Covering a molecule with small reduced density matrices: 8 electrons in 6 orbitals of methyl hypochlorite with its O–Cl bond stretched to 3.95 Å

Methyl hypochlorite (CH₃ClO, SMILES COCl), with its O–Cl bond stretched from 1.71 to 3.95 Å. Its heavy atoms lie in the xy plane. Bond lengths in Å: C–O 1.40. We keep 8 electrons in 6 atom-centred combinations of RHF/6-31G* orbitals, and freeze the other 26. They are 1 = sp(C→O), 2 = sp(O→C), 3 = p(O→Cl), 4 = p(Cl→O), 5 = pz(O), 6 = p(Cl).

H = Σ h_pq E_pq + ½ Σ (pq|rs)(E_pq E_rs − δ_qr E_ps), where E_pq = a_p†a_q + b_p†b_q, and a and b annihilate up and down electrons. Our bounds are for this finite model, defined by these rounded integrals, with h_pq = h_qp, (pq|rs) = (qp|rs) = (rs|pq) and all others zero. All energies are in millihartree.
h11 = −2554, h22 = −4071, h33 = −3451, h44 = −2137, h55 = −3591, h66 = −2118, h12 = −524, h13 = −1, h23 = −14, h24 = −2, h26 = 2, h34 = 30, h46 = −1
(11|11) = 749, (11|22) = 536, (11|33) = 422, (11|44) = 131, (11|55) = 420, (11|66) = 116, (22|22) = 1070, (22|33) = 754, (22|44) = 143, (22|55) = 798, (22|66) = 129, (33|33) = 728, (33|44) = 146, (33|55) = 688, (33|66) = 132, (44|44) = 495, (44|55) = 143, (44|66) = 452, (55|55) = 803, (55|66) = 131, (66|66) = 522
(12|12) = 18, (13|13) = 4, (14|14) = 2, (15|15) = 7, (23|23) = 69, (25|25) = 81, (34|34) = 1, (35|35) = 37, (46|46) = 28
(11|12) = 35, (11|13) = −2, (11|14) = −3, (11|16) = −1, (11|23) = −2, (11|34) = −11, (11|46) = 1, (22|12) = 21, (22|13) = 2, (22|14) = −2, (22|23) = −2, (22|24) = 2, (22|26) = −1, (22|34) = −14, (33|12) = −1, (33|13) = 2, (33|14) = −1, (33|23) = −1, (33|24) = 1, (33|34) = −13, (44|12) = 1, (44|13) = 2, (44|23) = 4, (44|24) = 1, (44|34) = −1, (55|12) = 2, (55|13) = 2, (55|14) = −1, (55|23) = −2, (55|24) = 1, (55|26) = −1, (55|34) = −12, (66|12) = 1, (66|13) = 2, (66|23) = 3, (66|24) = 1, (66|34) = −1
(12|34) = 1, (14|23) = 3, (15|25) = 7, (23|34) = 1, (35|45) = −1

We want to raise a lower bound on the energy E of the lowest singlet by treating small clusters of orbitals exactly. Which clusters should they be, and how much does it matter that they agree where they overlap? The variational 2-RDM (two-electron reduced density matrix) lower bound, or bootstrap, is a semidefinite program. Its unknowns are the one- and two-body moments (expectation values), and it minimizes ⟨H⟩ under conditions that the true state meets. The moments that it finds, the minimizer, need not be those of any state. They can be taken real, and averaged over spin rotations and the changes of orbitals' signs that leave H unchanged. We start with the sum rules ⟨N⟩ = 8, ⟨E_pq N⟩ = 8⟨E_pq⟩ and ⟨S²⟩ = 0, and with ⟨O†O⟩ ≥ 0 for every O that removes two electrons (the P condition), adds two (Q) or moves one (G). At each step we try several further conditions, and keep the cheapest that gains at least three quarters as much as the best.

For orbital 1, say, α1 = a1†a1, β1 = b1†b1, α1′ = 1 − α1, n1 = E11, m1 = 2 − n1, q1 = n1 − 1, S1 is its spin, and z1 and s1 project on zero and single occupation. A configuration lists the number of electrons in each orbital. The upper bound comes from a truncated configuration-interaction (CI) trial state, here CI in the configurations 111122, 021122, 201122, 020222, 110222, 112022, 022022, 202022, 200222, 120122, 221102 and 210122, at −14942.927. Its main configurations, with their weights rounded down, are 111122 54.0%, 021122 33.8%, 201122 10.2%, 020222 0.56%, 110222 0.55%, 112022 0.31%. We build several such states with the help of full CI, which is affordable here, and pick one with a small error. Full CI also guides the search, by showing how much is left to gain. Numbers are computed in floating point unless they are called proved. Proved bounds are rounded outwards. Unproved energies and gains can be off by 1 in their last digit, as we round them so that they add up. Working uses the printed numbers, an expectation value given without working uses the unrounded moments, and a 0 may be a small number rounded.

Step 1. P, Q and G give −14945.597, which leaves a gap of 2.670. We show a few of the moments, rounded, in units of 10⁻⁵. We mostly pick ones that differ a lot from the trial state's, or that a test below depends on.
moment | meaning | trial state | minimizer
m5 | holes in pz(O) | 52 | 622
s1 | sp(C→O) singly occupied | 54991 | 55490
s2 | sp(O→C) singly occupied | 54964 | 55463
S1·S2 | spin correlation of sp(C→O) and sp(O→C) | −40998 | −41515
S2·S3 | spin correlation of sp(O→C) and p(O→Cl) | 2807 | 3568
S4·S5 | spin correlation of p(Cl→O) and pz(O) | 0 | −307
E25² | a pair from pz(O) to sp(O→C) | −1029 | −2235
Against the trial state, the minimizer changes the terms of H that move no electrons by −2.38. Among the others, it saves most on moving a pair from pz(O) to sp(O→C) (−0.98), then an electron from p(O→Cl) to p(Cl→O) (−0.69).

Erdahl's T1 condition is ⟨O†O + OO†⟩ ≥ 0 for any sum O of products of three annihilators. The three-body terms cancel. T2 is like T1, but for products of a creator followed by two annihilators. The negative eigenvalues of the whole T1 matrix, over spin orbitals, add up to −2375 in those units, with most weight on products of the orbitals 124 (20%), 123 (16%), 112 (10%) and 122 (9%). Those of T2 add up to −15686, led by 3†12 (5%), 1†12 (5%), 2†12 (5%) and 4†12 (4%).

To find the numbered tests, we scan thousands of simple inequalities at the minimizer, and pick a few that it breaks, favouring short ones with a large estimated gain.

(1) X = q1 + q2, the electrons in sp(C→O) and sp(O→C) less 2, takes integer values, so X² ≥ X.
⟨X⟩ = ⟨q1 + q2⟩ = −24053 + 24222 = 169
⟨X²⟩ = ⟨2 − s1 − s2 + 2 q1q2⟩ = 200000 − 55490 − 55463 + 2(−44474) = 99
⟨½X(X − 1)⟩ = ½(99) − ½(169) = −35, which is impossible. The trial state gives 25.9.

(2) This tests the spins and occupations of sp(C→O), sp(O→C) and p(O→Cl) with the T2 operators u = a3†a1a2 and v = b3†a1b2, writing (u,v) for ⟨u†v + vu†⟩.
(u,u) = ⟨α1α2α3′ + α1′α2′α3⟩ = ⟨¼ + ¼ q1q2 − ¼ q1q3 − ¼ q2q3 + ⅓ S1·S2 − ⅓ S1·S3 − ⅓ S2·S3⟩ = 25000 + ¼(−44474) − ¼(783) − ¼(−729) + ⅓(−41515) − ⅓(−3696) − ⅓(3568) ≈ 72
(v,v) = ⟨α1β2β3′ + α1′β2′β3⟩ = ⟨¼ + ¼ q1q2 − ¼ q1q3 − ¼ q2q3 − ⅓ S1·S2 + ⅓ S1·S3 − ⅓ S2·S3⟩ = 25000 + ¼(−44474) − ¼(783) − ¼(−729) − ⅓(−41515) + ⅓(−3696) − ⅓(3568) = 25285
(u,v) = ⟨a2†b3†b2a3⟩ = ⟨−⅔ S2·S3⟩ = −⅔(3568) ≈ −2379
For O = 12u + v, (O,O) = 144(72) + 25285 + 24(−2379) = −21443, which is impossible. The trial state gives 7383.

We can ask that a few orbitals have a positive reduced density matrix, with only the electron numbers and spins that the other orbitals can complete. Its higher moments are new unknowns, shared with any other condition on those orbitals.
A condition's cost is its number of Lagrange multipliers: one for an equation or inequality, and r(r + 1)/2 for each spin block with r rows, which makes 2034 for P, Q and G. Its least eigenvalue is that of its matrix at the current minimizer, in the moments' units, with a row for each distinct product of operators. Its gain is the rise in the bound when we add it and solve again. A density matrix has a row for each allowed state. Higher moments are chosen to make the least eigenvalue as large as possible, even where kept conditions share them.
We rank the small sets of orbitals by an estimate of their gain, and try the leading ones and a few others.
condition | cost | least eigenvalue | gain
density matrix of {1,2} | 15 | −4.4 | 0.049
density matrix of {1,2,3} | 91 | −32 | 2.137
density matrix of {1,2,4} | 91 | −35 | 1.607
density matrix of {1,2,5} | 91 | −19 | 0.450
density matrix of {3,4,6} | 91 | 0 | 0.000
We keep the density matrix of {1,2,3}, and the gap falls to 0.533.

T2′ extends T2 by letting each of its two squares add its own single annihilators, on any of the same orbitals, to O. Braces limit O to some orbitals. Doublet or quartet limits O to that spin.
How much of that density matrix was needed? Each of these follows from it, and is tried in its place.
condition | cost | least eigenvalue | gain | part of its gain
T1 on {1,2,3} | 37 | −178 | 0.161 | 8%
quartet T2 on {1,2,3} | 45 | −125 | 0.827 | 39%
density matrices of {1,2}, {1,3} and {2,3} | 45 | −4.4 | 0.049 | 2%
T2′ on {1,2,3} | 606 | −294 | 1.970 | 92%
T1 on {1,2,3} plus T2′ on {1,2,3} | 643 | – | 1.970 | 92%

Step 2. The unit is now 10⁻⁴.
moment | meaning | trial state | minimizer
m5 | holes in pz(O) | 5 | 39
s3 | p(O→Cl) singly occupied | 9821 | 9783
S4·S5 | spin correlation of p(Cl→O) and pz(O) | 0 | −15
E43 | an electron from p(O→Cl) to p(Cl→O) | 2529 | 2620
E25² | a pair from pz(O) to sp(O→C) | −103 | −131

An independent density matrix keeps its higher moments to itself, which matters only if it has two or more orbitals in common with another.
condition | cost | least eigenvalue | gain if independent | gain
density matrix of {1,2,4} | 91 | −0.16 | 0.014 | 0.015
density matrix of {1,2,5} | 91 | −0.21 | 0.029 | 0.030
density matrix of {1,3,4} | 91 | −2.4 | 0.089 | 0.109
density matrix of {2,3,4} | 91 | −2.0 | 0.101 | 0.114
density matrix of {3,4,5} | 91 | −1.1 | – | 0.035
density matrix of {3,5,6} | 91 | 0 | – | 0.000
We keep the density matrix of {2,3,4}, and the gap falls to 0.419.

Step 3.
moment | meaning | trial state | minimizer
m5 | holes in pz(O) | 5 | 38
z5 | pz(O) empty | 3 | 8
S4·S5 | spin correlation of p(Cl→O) and pz(O) | 0 | −18
E43 | an electron from p(O→Cl) to p(Cl→O) | 2529 | 2589
E25² | a pair from pz(O) to sp(O→C) | −103 | −134

The negative eigenvalues of T1 add up to −134, led by 124 (12%), 123 (11%), 244 (9%) and 133 (7%). Those of T2 add up to −853, led by 3†24 (6%), 4†13 (5%), 3†12 (5%) and 4†12 (4%).

(3) An odd number of electrons in p(Cl→O) leaves a net spin. With Y = q4 and T = S4 + 2 S5, Y + 2Tz is odd, so its square is at least 1, and averaging over rotations gives 3Y² + 4T² ≥ 3.
⟨Y²⟩ = ⟨1 − s4⟩ = 10000 − 9794 = 206
⟨T²⟩ = ⟨¾ s4 + 3 s5 + 4 S4·S5⟩ = ¾(9794) + 3(22) + 4(−18) = 7339.5
⟨3Y² + 4T² − 3⟩ = 3(206) + 4(7339.5) − 30000 = −24, which is impossible. The trial state gives 0.

condition | cost | least eigenvalue | gain if independent | gain
density matrix of {4,5} | 15 | −0.26 | – | 0.002
density matrix of {1,2,4} | 91 | −0.83 | 0.028 | 0.042
density matrix of {1,2,5} | 91 | −0.39 | 0.095 | 0.095
density matrix of {1,3,4} | 91 | −1.4 | 0.021 | 0.028
density matrix of {1,4,6} | 91 | 0 | – | 0.000
density matrix of {2,4,5} | 91 | −0.18 | 0.006 | 0.009
density matrix of {3,4,5} | 91 | −0.31 | 0.012 | 0.012
The last addition has raised the gain of the density matrix of {1,2,4} from 0.015 to 0.042. We keep the density matrix of {1,2,5}, and the gap falls to 0.324.

Step 4. The unit is now 10⁻⁵.
moment | meaning | trial state | minimizer
q4m6 | excess electrons in p(Cl→O) times holes in p(Cl) | 0 | 176
S3·S6 | spin correlation of p(O→Cl) and p(Cl) | 0 | −130
S4·S5 | spin correlation of p(Cl→O) and pz(O) | 0 | −135
E43 | an electron from p(O→Cl) to p(Cl→O) | 25286 | 25793
E25² | a pair from pz(O) to sp(O→C) | −1029 | −1223
Against the trial state, the minimizer changes the terms of H that move no electrons by +0.03. Among the others, it saves most on moving an electron from p(O→Cl) to p(Cl→O) (−0.24), then a pair from pz(O) to sp(O→C) (−0.16), then a pair from pz(O) to p(O→Cl) (−0.14).

(4) An odd number of electrons in p(Cl→O) and p(Cl) leaves a net spin. With Y = q4 − m6 and T = S4 + 2 S5 + S6, Y + 2Tz is odd, so 3Y² + 4T² ≥ 3.
⟨Y²⟩ = ⟨1 + m6 − s4 + 2 z6 − 2 q4m6⟩ = 100000 + 177 − 98020 + 2(1) − 2(176) = 1807
⟨T²⟩ = ⟨¾ s4 + 3 s5 + ¾ s6 + 4 S4·S5 + 2 S4·S6 + 4 S5·S6⟩ = ¾(98020) + 3(177) + ¾(174) + 4(−135) + 2(0) + 4(0) = 73636.5
⟨3Y² + 4T² − 3⟩ = 3(1807) + 4(73636.5) − 300000 = −33, which is impossible. The trial state gives 0.

condition | cost | least eigenvalue | gain if independent | gain
density matrix of {1,2,4} | 91 | −4.1 | 0.008 | 0.015
density matrix of {1,3,4} | 91 | −11 | 0.012 | 0.030
density matrix of {2,4,5} | 91 | −1.1 | 0.005 | 0.007
density matrix of {3,4,5} | 91 | −2.6 | 0.015 | 0.016
density matrix of {3,5,6} | 91 | 0.01 | – | 0.000
density matrix of {4,5,6} | 91 | −0.14 | – | 0.001
We keep the density matrix of {1,3,4}, and the gap falls to 0.294.

Step 5.
moment | meaning | trial state | minimizer
m5 | holes in pz(O) | 52 | 340
S3·S6 | spin correlation of p(O→Cl) and p(Cl) | 0 | −162
S4·S5 | spin correlation of p(Cl→O) and pz(O) | 0 | −163
E43 | an electron from p(O→Cl) to p(Cl→O) | 25286 | 25700
E35² | a pair from pz(O) to p(O→Cl) | 0 | −362

The negative eigenvalues of T1 add up to −1178, led by 124 (13%), 123 (12%), 244 (11%) and 224 (6%). Those of T2 add up to −7535, led by 3†24 (6%), 3†12 (5%), 4†13 (5%) and 4†12 (4%).

condition | cost | least eigenvalue | gain if independent | gain
density matrix of {1,2,4} | 91 | −5.9 | 0.006 | 0.022
density matrix of {1,2,6} | 91 | −6.2 | 0.003 | 0.004
density matrix of {1,4,6} | 91 | 0 | 0.000 | 0.000
density matrix of {3,4,5} | 91 | −1.9 | 0.008 | 0.008
The last addition has raised the gain of the density matrix of {1,2,4} from 0.015 to 0.022. We keep the density matrix of {1,2,4}, and the gap falls to 0.272.

These five additions cost 455. Leaving out each addition in turn would lose 0.251, 0.050, 0.076, 0.037 and 0.022. For comparison, P, Q and G would leave 0.197 with the density matrices of all triples at a cost of 1820, or 1.111 with all of T1 at a cost of 2695, or 0.139 with all of T2′ at a cost of 30201.

For the conditions that we kept, the Lagrange multipliers write H as a constant plus terms with nonnegative expectation values (a sum-of-squares certificate, too long to print). Rounding them and the trial state, checking in exact arithmetic and rounding the result outwards proves −14943.199 ≤ E ≤ −14942.926.
Evaluating the certificate in the trial state shows where the remaining gap is, rounded so as to add up: 0.006 in P, 0.156 in Q, 0.059 in G, 0.005 in the density matrix of {1,2,3}, 0.019 in the density matrix of {2,3,4}, 0.006 in the density matrix of {1,2,5}, 0.018 in the density matrix of {1,3,4} and 0.003 in the density matrix of {1,2,4}. Full CI gives −14943.059, so 0.132 of the gap is the trial state's own error.